Cutting the dianion of [5]helicene into fragments: lower bounds in the Hubbard model

The neutral parent is C₂₂H₁₄, with the SMILES c1ccc2c(c1)ccc1ccc3ccc4ccccc4c3c12. Its 22 carbons, numbered in that order, have one π orbital each, and the 26 bonds are 1–2–3–4–5–6, 7–8–…–22, 1–6, 4–22, 5–7, 9–22, 12–21 and 15–20. The Hamiltonian is H = −t Σ hᵢⱼ + U Σ nᵢ↑nᵢ↓, where hᵢⱼ = Σσ (c†ᵢσ cⱼσ + h.c.) hops along a bond. Here t = 1 and U = 6, so energies are in units of t.

We bound E₀, the lowest energy of this finite lattice model with 24 π electrons, using interacting pieces of at most six atoms.

Bounds are rounded outwards (lower ones down, upper ones up, after a tiny safety margin that can shift even round values). Gaps and percentages come from the printed numbers.

From above, the best determinant found, which breaks spin symmetry with |n↑ − n↓| up to 0.89, gives 1.790 and a matrix-product state of bond dimension 300 gives E₀ ≤ −1.649, with a hopping energy of −21.0. For a lower bound, put xᵢ = nᵢ − 1 and qᵢ = xᵢ²/2. Since Σxᵢ = 2, the on-site terms equal 6Σqᵢ + 6, and any multiple μ(Σxᵢ − 2) can be subtracted. If H is cut into pieces, E₀ is at least the sum of their lowest eigenvalues, each taken over all electron numbers N and spins S (Anderson's bound).

Start with the bonds. Each term is shared equally among those of the 26 pieces that contain it. Here μ = 3, which leaves a constant of 12. Like pieces share a row.

piece | how many | N, S | energy ≥
−h₁₂ + 3(q₁ + q₂) − (3/2)(x₁ + x₂) | 9 | 2, 0 or 3, 1/2 | −1.0001
−h₃₄ + 3q₃ + 2q₄ − (3/2)x₃ − x₄ | 10 | 2, 0 | −1.1249
−h₄₅ + 2(q₄ + q₅) − (x₄ + x₅) | 7 | 2, 0 | −1.2361

So E₀ ≥ 12 − 9×1.0001 − 10×1.1249 − 7×1.2361 = −16.9026. The pieces' ground states disagree: ⟨q₄⟩ is 0.122 in {3, 4} but 0.138 in {4, 22} (the symmetry-averaged trial state has 0.118). Moving a little of a term to the piece where it contributes the higher energy raises the sum.

The next table tunes the shares, then adds a free-electron piece that spans the whole graph (its minimum is −Σ|one-electron levels|), and then lets overlapping pieces trade terms Sᵢ·Sⱼ, xᵢxⱼ and longer hops that cancel in the sum. Each entry has its own tuned μ.

pieces | how many | atoms in each | equal | tuned | free piece | trades | gap/hopping energy | seconds
bonds | 26 | 2 | −16.91 | −16.74 | −12.21 | −12.21 | 50% | 1.5
stars (an atom and its neighbours) | 22 | 3–4 | −6.84 | −5.55 | −5.55 | −5.52 | 18% | 2.6
connected triples | 38 | 3 | −8.92 | −7.88 | −7.69 | −7.12 | 26% | 3.3
hexagons | 5 | 6 | −4.80 | −4.70 | −4.59 | −4.56 | 14% | 7.4
connected sets of four | 65 | 4 | −8.28 | −4.89 | −4.89 | −4.75 | 15% | 24
bonds with all their neighbours | 26 | 4–6 | −6.45 | −4.35 | −4.35 | −4.03 | 11% | 36

For the bonds with all their neighbours, the three steps remove 44%, 0% and 7% of the equal shares' gap.

Here is a whole certificate on the hexagons, with the shares from the column “tuned” rounded. Here μ = 2, which leaves a constant of 10. Copies are images under the twofold symmetry of H. A piece's slack is its mean in the symmetry-averaged trial state less its bound.

piece | copies | N, S | energy ≥ | slack
−(h₁₂ + h₁₆ + h₂₃ + h₃₄ + h₅₆) − 0.5h₄₅ + 6(q₁ + q₂ + q₃ + q₆) + 2.8q₄ + 3q₅ − 2(x₁ + x₂ + x₃ + x₆) − 0.7x₄ − 0.9x₅ | 2 | 7, 1/2 | −2.865 | 0.368
−0.5(h₄₅ + h₉,₂₂) − (h₄,₂₂ + h₅₇ + h₇₈ + h₈₉) + 3.2q₄ + 3(q₅ + q₉ + q₂₂) + 6(q₇ + q₈) − 1.3x₄ − 1.1(x₅ + x₂₂) − 2(x₇ + x₈) − 0.9x₉ | 2 | 7, 1/2 | −3.004 | 0.755
−(h₉,₁₀ + h₁₀,₁₁ + h₁₁,₁₂ + h₂₁,₂₂) − 0.5(h₉,₂₂ + h₁₂,₂₁) + 3(q₉ + q₁₂ + q₂₁ + q₂₂) + 6(q₁₀ + q₁₁) − 1.1(x₉ + x₁₂) − 2(x₁₀ + x₁₁) − 0.9(x₂₁ + x₂₂) | 1 | 7, 1/2 | −3.033 | 0.874

So E₀ ≥ 10 − 2×2.865 − 2×3.004 − 3.033 = −4.771. The slacks of all copies add up to 3.120, which is this certificate's gap up to rounding, and 48% of that lies in the piece on {4, 5, 7, 8, 9, 22} and its image. The best entry in the table of all the cuts gives −4.03 ≤ E₀ ≤ −1.649.